The one-dimensional soft-Coulomb model of [H–Li–H]²⁺

Three electrons on a continuous line repel by w(r) = 1/√(r² + 1), in atomic units. Fixed nuclei of charges 1, 3 and 1 at x = −3, 0 and 3 attract each with v(x) = −1/√((x + 3)² + 1) − 3/√(x² + 1) − 1/√((x − 3)² + 1). E is the lowest doublet, and E′ the lowest quartet. Nuclear repulsion is not included.

Bounds, including those on v and orbital energies, are rounded outwards (lower ones down, upper ones up). Gaps come from the printed numbers.

Cutting the line at ±10 with Neumann conditions can only lower E, and v ≥ −0.517 outside. With one, two or three electrons out there, their repulsion dropped and the rest bounded as below, the energy is at least −5.243 − 0.517 = −5.760, −3.000 − 2 × 0.517 = −4.034 or −3 × 0.517 = −1.551. So a lower bound for |x| < 10 holds on the whole line, up to −5.760.

At the nuclei, v(0) = −1/√10 − 3 − 1/√10 = −3.632 and v(3) = −1/√37 − 3/√10 − 1 = −2.113. Inside the cuts, orbitals 1 to 5 have energies of at least −3.000, −2.161, −1.822, −1.488, −1.121. Dropping w gives E ≥ −2 × 3.000 − 2.161 = −8.161.

A preliminary trial state gives E ≤ −6.46. Bazley's inequality w ≥ P[P(w + c)⁻¹P]⁻¹P − c holds for any projection P and shift c > 0. If P keeps the orbital products with energy under the cutoff −6.46 + 3c, all others stay at or above −6.46, and a finite matrix gives the bound. Projected singly, the pairs in the orbitals (1,1,2), even or odd under exchange, would trade means for harmonic means:
pair | number | ⟨w⟩ | 1/⟨1/(w + 0.2)⟩ − 0.2
(1,1) even | 1 | 0.781 | 0.737
(1,2) odd | 1.5 | 0.573 − 0.083 ≈ 0.490 | 0.452
(1,2) even | 0.5 | 0.573 + 0.083 ≈ 0.656 | 0.588
First order is about −8.161 + 0.781 + 1.5 × 0.490 + 0.5 × 0.656 ≈ −6.317. The cutoff −5.86 keeps 27 doublets and gives −6.483. The best trial state's main configurations in the first eight orbitals have these uncertified weights.
orbitals | energy | in that matrix's lowest state | in the best trial state
(1,1,2) | −2 × 3.000 − 2.161 = −8.161 | 0.8079 | 0.7986
(1,1,4) | −2 × 3.000 − 1.488 = −7.488 | 0.1475 | 0.1510
(1,2,3) | −3.000 − 2.161 − 1.822 = −6.983 | 0.0435 | 0.0469
(2,2,4) | −2 × 2.161 − 1.488 = −5.810 | left out | 0.0010
(1,3,4) | −3.000 − 1.822 − 1.488 = −6.310 | 0.0006 | 0.0008
(1,2,5) | −3.000 − 2.161 − 1.121 = −6.282 | 0.0004 | 0.0005
(2,4,4) | −2.161 − 2 × 1.488 = −5.137 | left out | 0.0002
all others | – | 0.0001 | 0.0010

Rayleigh–Ritz with walls at ±10 gives upper bounds, and gaps are relative to w's effect, 1.69.
c | cutoff | Neumann states | lower | upper | gap | time
0.2 | −5.86 | 27 | −6.483 | −6.462 | 1.2% | 30 ms
0.5 | −4.96 | 74 | −6.4712 | −6.4659 | 0.31% | 40 ms
1 | −3.46 | 258 | −6.4682 | −6.4667 | 0.089% | 70 ms
2 | −0.46 | 1177 | −6.46726 | −6.46705 | 0.012% | 0.64 s
So −6.46726 ≤ E ≤ −6.46705. Removing electrons in turn (the least spin is lowest, by Lieb–Mattis) leaves [H–Li–H]³⁺ in [−5.24243, −5.24242], costing 1.22462 to 1.22484, then [H–Li–H]⁴⁺ in [−2.99978, −2.99977], costing 2.24264 to 2.24266.

The same method encloses the other state.
state | bound without w (inside the cuts) | main orbitals and weight | lower | upper | minus E
lowest quartet | −6.983 | (1,2,3), 87% | −5.858347 | −5.858321 | [0.608703, 0.608939]

Moving the three nuclei gives:
spacings | nuclear repulsion | that plus E | E′ − E
2, 2 | 6w(2) + w(4) = 2.9258 | [−4.30203, −4.30143] | [0.85489, 0.85573]
2.5, 2.5 | 6w(2.5) + w(5) = 2.4245 | [−4.38504, −4.38452] | [0.69898, 0.69966]
3, 3 | 6w(3) + w(6) = 2.061766 | [−4.40550, −4.40528] | [0.608703, 0.608939]
3.5, 3.5 | 6w(3.5) + w(7) = 1.7897 | [−4.4070, −4.4055] | [0.56831, 0.57013]
4.5, 4.5 | 6w(4.5) + w(9) = 1.4120 | [−4.4044, −4.4028] | [0.57635, 0.57842]
So along this path the total has a local minimum between (2.5, 2.5) and (4.5, 4.5).